Kerr modes with pair creation on a square

The a are boson annihilation operators, with no limit on the numbers n = a†a. Enclose the lowest eigenvalue E₀ of
  (a) H = −2a₁†a₁ − 2a₂†a₂ − 2a₃†a₃ − 2a₄†a₄ + a₁†²a₁² + a₂†²a₂² + a₃†²a₃² + a₄†²a₄² − (4a₁ + 4a₂ + 4a₃ + 4a₄ + 6a₁a₂ + 6a₁a₄ + 6a₂a₃ + 6a₃a₄ + h.c.)
  (b) H = −8a₁†a₁ − 8a₂†a₂ − 8a₃†a₃ − 8a₄†a₄ + a₁†²a₁² + a₂†²a₂² + a₃†²a₃² + a₄†²a₄² − (6a₁ + 6a₂ + 6a₃ + 6a₄ + 2a₁a₂ + 2a₁a₄ + 2a₂a₃ + 2a₃a₄ + h.c.)
  (c) H = a₁†²a₁² + a₂†²a₂² + a₃†²a₃² + a₄†²a₄² − (6a₁ + 6a₂ + 6a₃ + 6a₄ + 3a₁a₂ + 3a₁a₄ + 3a₂a₃ + 3a₃a₄ + h.c.)
  (d) H = −8a₁†a₁ − 8a₂†a₂ − 8a₃†a₃ − 8a₄†a₄ + a₁†²a₁² + a₂†²a₂² + a₃†²a₃² + a₄†²a₄² − (8a₁ + 8a₂ + 8a₃ + 8a₄ + 6a₁a₂ + 4a₁a₄ + 6a₂a₃ + 6a₃a₄ + h.c.)

Bounds are rounded outwards (lower ones down, upper ones up). Percentages come from the rounded numbers as printed.

(a) With |A|² = A†A, put each term that changes the n's into a square:
  6|a₁ − a₂†|² = 6 + 6a₁†a₁ + 6a₂†a₂ − (6a₁a₂ + h.c.)
  6|a₁ − a₄†|² = 6 + 6a₁†a₁ + 6a₄†a₄ − (6a₁a₄ + h.c.)
  6|a₂ − a₃†|² = 6 + 6a₂†a₂ + 6a₃†a₃ − (6a₂a₃ + h.c.)
  6|a₃ − a₄†|² = 6 + 6a₃†a₃ + 6a₄†a₄ − (6a₃a₄ + h.c.)
  (4/3)|−3 + a₁|² = 12 + (4/3)a₁†a₁ − (4a₁ + h.c.)
  (4/3)|−3 + a₂|² = 12 + (4/3)a₂†a₂ − (4a₂ + h.c.)
  (4/3)|−3 + a₃|² = 12 + (4/3)a₃†a₃ − (4a₃ + h.c.)
  (4/3)|−3 + a₄|² = 12 + (4/3)a₄†a₄ − (4a₄ + h.c.)
Since a†²a² = n(n − 1), what is left is −72 and a function of each whole number n:
  n₁(n₁ − 1) − (46/3)n₁ ≥ −200/3, at n₁ = 8
  n₂(n₂ − 1) − (46/3)n₂ ≥ −200/3, at n₂ = 8
  n₃(n₃ − 1) − (46/3)n₃ ≥ −200/3, at n₃ = 8
  n₄(n₄ − 1) − (46/3)n₄ ≥ −200/3, at n₄ = 8
The squares are nonnegative, so adding all this gives E₀ ≥ −1016/3 ≥ −338.6667.

For an upper bound, take coherent states with α = (2.8, 2.8, 2.8, 2.8), which replace each a and a† by its α. Then ⟨H⟩ = −2·7.84 − 2·7.84 − 2·7.84 − 2·7.84 + 61.4656 + 61.4656 + 61.4656 + 61.4656 − 8·2.8 − 8·2.8 − 8·2.8 − 8·2.8 − 12·7.84 − 12·7.84 − 12·7.84 − 12·7.84 = −282.7776.

Hence −338.6667 ≤ E₀ ≤ −282.7776, a gap of 20% of the trial energy's depth below the vacuum (at 0).

(b) Take
  2|a₁ − a₂†|² = 2 + 2a₁†a₁ + 2a₂†a₂ − (2a₁a₂ + h.c.)
  2|a₁ − a₄†|² = 2 + 2a₁†a₁ + 2a₄†a₄ − (2a₁a₄ + h.c.)
  2|a₂ − a₃†|² = 2 + 2a₂†a₂ + 2a₃†a₃ − (2a₂a₃ + h.c.)
  2|a₃ − a₄†|² = 2 + 2a₃†a₃ + 2a₄†a₄ − (2a₃a₄ + h.c.)
  2|−3 + a₁|² = 18 + 2a₁†a₁ − (6a₁ + h.c.)
  2|−3 + a₂|² = 18 + 2a₂†a₂ − (6a₂ + h.c.)
  2|−3 + a₃|² = 18 + 2a₃†a₃ − (6a₃ + h.c.)
  2|−3 + a₄|² = 18 + 2a₄†a₄ − (6a₄ + h.c.)
What is left is −80 and
  n₁(n₁ − 1) − 14n₁ ≥ −56, at n₁ = 7
  n₂(n₂ − 1) − 14n₂ ≥ −56, at n₂ = 7
  n₃(n₃ − 1) − 14n₃ ≥ −56, at n₃ = 7
  n₄(n₄ − 1) − 14n₄ ≥ −56, at n₄ = 7
So E₀ ≥ −304.

For an upper bound, take coherent states with α = (2.5, 2.5, 2.5, 2.5). Then ⟨H⟩ = −8·6.25 − 8·6.25 − 8·6.25 − 8·6.25 + 39.0625 + 39.0625 + 39.0625 + 39.0625 − 12·2.5 − 12·2.5 − 12·2.5 − 12·2.5 − 4·6.25 − 4·6.25 − 4·6.25 − 4·6.25 = −263.75.

Hence −304 ≤ E₀ ≤ −263.75, a gap of 15% of the trial energy's depth below the vacuum (at 0).

(c) Take
  3|a₁ − a₂†|² = 3 + 3a₁†a₁ + 3a₂†a₂ − (3a₁a₂ + h.c.)
  3|a₁ − a₄†|² = 3 + 3a₁†a₁ + 3a₄†a₄ − (3a₁a₄ + h.c.)
  3|a₂ − a₃†|² = 3 + 3a₂†a₂ + 3a₃†a₃ − (3a₂a₃ + h.c.)
  3|a₃ − a₄†|² = 3 + 3a₃†a₃ + 3a₄†a₄ − (3a₃a₄ + h.c.)
  3|−2 + a₁|² = 12 + 3a₁†a₁ − (6a₁ + h.c.)
  3|−2 + a₂|² = 12 + 3a₂†a₂ − (6a₂ + h.c.)
  3|−2 + a₃|² = 12 + 3a₃†a₃ − (6a₃ + h.c.)
  3|−2 + a₄|² = 12 + 3a₄†a₄ − (6a₄ + h.c.)
What is left is −60 and
  n₁(n₁ − 1) − 9n₁ ≥ −25, at n₁ = 5
  n₂(n₂ − 1) − 9n₂ ≥ −25, at n₂ = 5
  n₃(n₃ − 1) − 9n₃ ≥ −25, at n₃ = 5
  n₄(n₄ − 1) − 9n₄ ≥ −25, at n₄ = 5
So E₀ ≥ −160.

For an upper bound, take coherent states with α = (2, 2, 2, 2). Then ⟨H⟩ = 16 + 16 + 16 + 16 − 12·2 − 12·2 − 12·2 − 12·2 − 6·4 − 6·4 − 6·4 − 6·4 = −128.

Hence −160 ≤ E₀ ≤ −128, a gap of 25% of the trial energy's depth below the vacuum (at 0).

(d) Take
  6|a₁ − a₂†|² = 6 + 6a₁†a₁ + 6a₂†a₂ − (6a₁a₂ + h.c.)
  4|a₁ − a₄†|² = 4 + 4a₁†a₁ + 4a₄†a₄ − (4a₁a₄ + h.c.)
  6|a₂ − a₃†|² = 6 + 6a₂†a₂ + 6a₃†a₃ − (6a₂a₃ + h.c.)
  6|a₃ − a₄†|² = 6 + 6a₃†a₃ + 6a₄†a₄ − (6a₃a₄ + h.c.)
  (8/3)|−3 + a₁|² = 24 + (8/3)a₁†a₁ − (8a₁ + h.c.)
  (8/3)|−3 + a₂|² = 24 + (8/3)a₂†a₂ − (8a₂ + h.c.)
  (8/3)|−3 + a₃|² = 24 + (8/3)a₃†a₃ − (8a₃ + h.c.)
  (8/3)|−3 + a₄|² = 24 + (8/3)a₄†a₄ − (8a₄ + h.c.)
What is left is −118 and
  n₁(n₁ − 1) − (62/3)n₁ ≥ −352/3, at n₁ = 11
  n₂(n₂ − 1) − (68/3)n₂ ≥ −140, at n₂ = 12
  n₃(n₃ − 1) − (68/3)n₃ ≥ −140, at n₃ = 12
  n₄(n₄ − 1) − (62/3)n₄ ≥ −352/3, at n₄ = 11
So E₀ ≥ −1898/3 ≥ −632.6667.

For an upper bound, take coherent states with α = (3, 3.5, 3.5, 3). Then ⟨H⟩ = −8·9 − 8·12.25 − 8·12.25 − 8·9 + 81 + 150.0625 + 150.0625 + 81 − 16·3 − 16·3.5 − 16·3.5 − 16·3 − 12·10.5 − 8·9 − 12·12.25 − 12·10.5 = −556.875.

Hence −632.6667 ≤ E₀ ≤ −556.875, a gap of 14% of the trial energy's depth below the vacuum (at 0).